The ground-state spin of Cr₈Fe₂ as a 10-site fragment of the kagome lattice

Sites 1…5, 7, 8, 9 are Cr³⁺ (s = 3/2); sites 6, 10 are Fe³⁺ (s = 5/2). H = Σ J Sᵢ·Sⱼ over 12 bonds (model values, cm⁻¹):
J = 20 on 1–2, 1–4, 2–4, 3–5, 4–7, 7–8, 8–9
J = 12 on 3–6, 5–6, 6–7, 6–8, 9–10
Without diagonalizing, which total spin from 0 to 17 has the least energy E(S)? M is the total Sᶻ.

Bounds are rounded outwards (lower ones down, upper ones up) unless marked “about”. Differences and the percentage come from the printed bounds.

Lieb–Mattis fails on the loop 1–2–4–1, with its 3 antiferromagnetic bonds. A best collinear state turns 4, 6, 9 down and frustrates 1–2, 3–5, 7–8, for an energy −540 + 2×135 = −270 and |M| = 6. Others tie with it at |M| = 0, 1, 2, 3 and 5. A matrix-product state certifies E(1) ≤ −447.88. Any sector with a lower bound above that is out.

Split H − 46M into solvable pieces, whose minima add up to a lower bound. S(A) sums the spins on the sites A, and a ⊗ b → c gives the sizes of two spins and of their sum. M′ is a piece's own M:
  4 S₁·S₂ − 12M′ is least at 3/2 ⊗ 3/2 → 2: 4×(−0.75) − 12×2 = −27
  8 S₃·S₅ − 18M′ is least at 3/2 ⊗ 3/2 → 2: 8×(−0.75) − 18×2 = −42
  12 S₄·S₇ − 12M′ is least at 3/2 ⊗ 3/2 → 0: 12×(−3.75) − 12×0 = −45
  8 S₇·S₈ − 16M′ is least at 3/2 ⊗ 3/2 → 1: 8×(−2.75) − 16×1 = −38
  20 S₈·S₉ − 12M′ is least at 3/2 ⊗ 3/2 → 0: 20×(−3.75) − 12×0 = −75
  12 S₉·S₁₀ − 34M′ is least at 3/2 ⊗ 5/2 → 2: 12×(−3.25) − 34×2 = −107
  4 S₄·S(1,7) is least at 3/2 ⊗ 3 → 3/2: 4×(−6) = −24; likewise S₄·S(2,7)
  8 S(1,2,4)² − 34M′ is least at spin 3/2: 8×3.75 − 34×(3/2) = −21
  6 S(3,5,6)² − 28M′ is least at spin 3/2: 6×3.75 − 28×(3/2) = −19.5
  6 S(6,7,8)² − 18M′ is least at spin 1/2: 6×0.75 − 18×(1/2) = −4.5
Bonds in several pieces get their full J: 16 + 4 = 20 on 1–2, 1–4; 12 + 8 = 20 on 3–5, 7–8; 12 + 2×4 = 20 on 4–7 (and bonds equivalent by symmetry). The pieces' fields total 34 + 12 = 46 on 1, 2, 4, 9; 28 + 18 = 46 on 3, 5, 6; 18 + 16 + 12 = 46 on 7, 8; 34 on 10. The field missing on single spins costs at most 12×(5/2) = 30. Subtract the squares' s(s+1) terms, 285. The sum is −27 − 42 − 45 − 38 − 75 − 107 − 2×24 − 21 − 19.5 − 4.5 − 30 − 285 = −742, so at M = S, E(S) ≥ −742 + 46S. That reaches −447.88 at S ≈ 6.39, and excludes S ≥ 7.

A moment bound minimizes ⟨H⟩ requiring only ⟨O†O⟩ ≥ 0 for spin polynomials O of a given degree (at degree 3, scalars and vectors on connected sites), and that S² acts as S(S+1) in the moments used. Optimality adds two facts about a sector's lowest state: ⟨[H, Sᵢ·Sⱼ×Sₖ]⟩ = 0, and ⟨[O, [H, O]]⟩ ≥ 0 for O = Σ c Sᵢ·Sⱼ. Certified bounds on E(S) (costs are for S = 1), with a dash where one wasn't run:
S | multiplets | degree 1 (30 moments, <0.1 s) ≥ | degree 2 (552, 0.4 s) ≥ | + optimality (552, 0.8 s) ≥ | + degree 3 (1315, 3 s) ≥ | trial ≤
0 | 6664 | −537.91 | −446.80 | −446.03 | −443.17 | −439.03
1 | 18,920 | −544.24 | −453.30 | −452.61 | −450.09 | −447.88
2 | 28,231 | −541.10 | −451.14 | −450.27 | −447.23 | −444.01
3 | 33,439 | −532.42 | −440.22 | – | – | –
4 | 34,321 | −518.19 | −422.18 | – | – | –
5 | 31,529 | −498.06 | −397.15 | – | – | –
6 | 26,292 | −471.74 | −365.43 | – | – | –
The spins not listed are already excluded.

Degree 1 removes none; degree 2 removes S = 0 and 3 to 6; optimality removes none; degree 3 removes S = 2. E(1) is enclosed to 2.21 cm⁻¹ (0.49% of 447.88). So the ground state has S = 1. The lowest level of another spin lies between −447.23 + 447.88 = 0.65 and −444.01 + 450.09 = 6.08 cm⁻¹ higher. In H − hM, no higher spin crosses before h = 0.65 cm⁻¹, about 0.70 T at g = 2 (0.9337 cm⁻¹ per tesla).

Uncertified mean ⟨Sᶻᵢ⟩ at M = S = 1 in the last relaxation (trial state in brackets): −0.14 (−0.10) on {1,2}, 0.13 (0.10) on {3,5}, 0.27 (0.27) on {4}, −0.59 (−0.62) on {6}, −0.32 (−0.31) on {7}, 0.67 (0.68) on {8}, −0.72 (−0.72) on {9}, 1.70 (1.69) on {10}. Over all sites they add up to M, apart from rounding.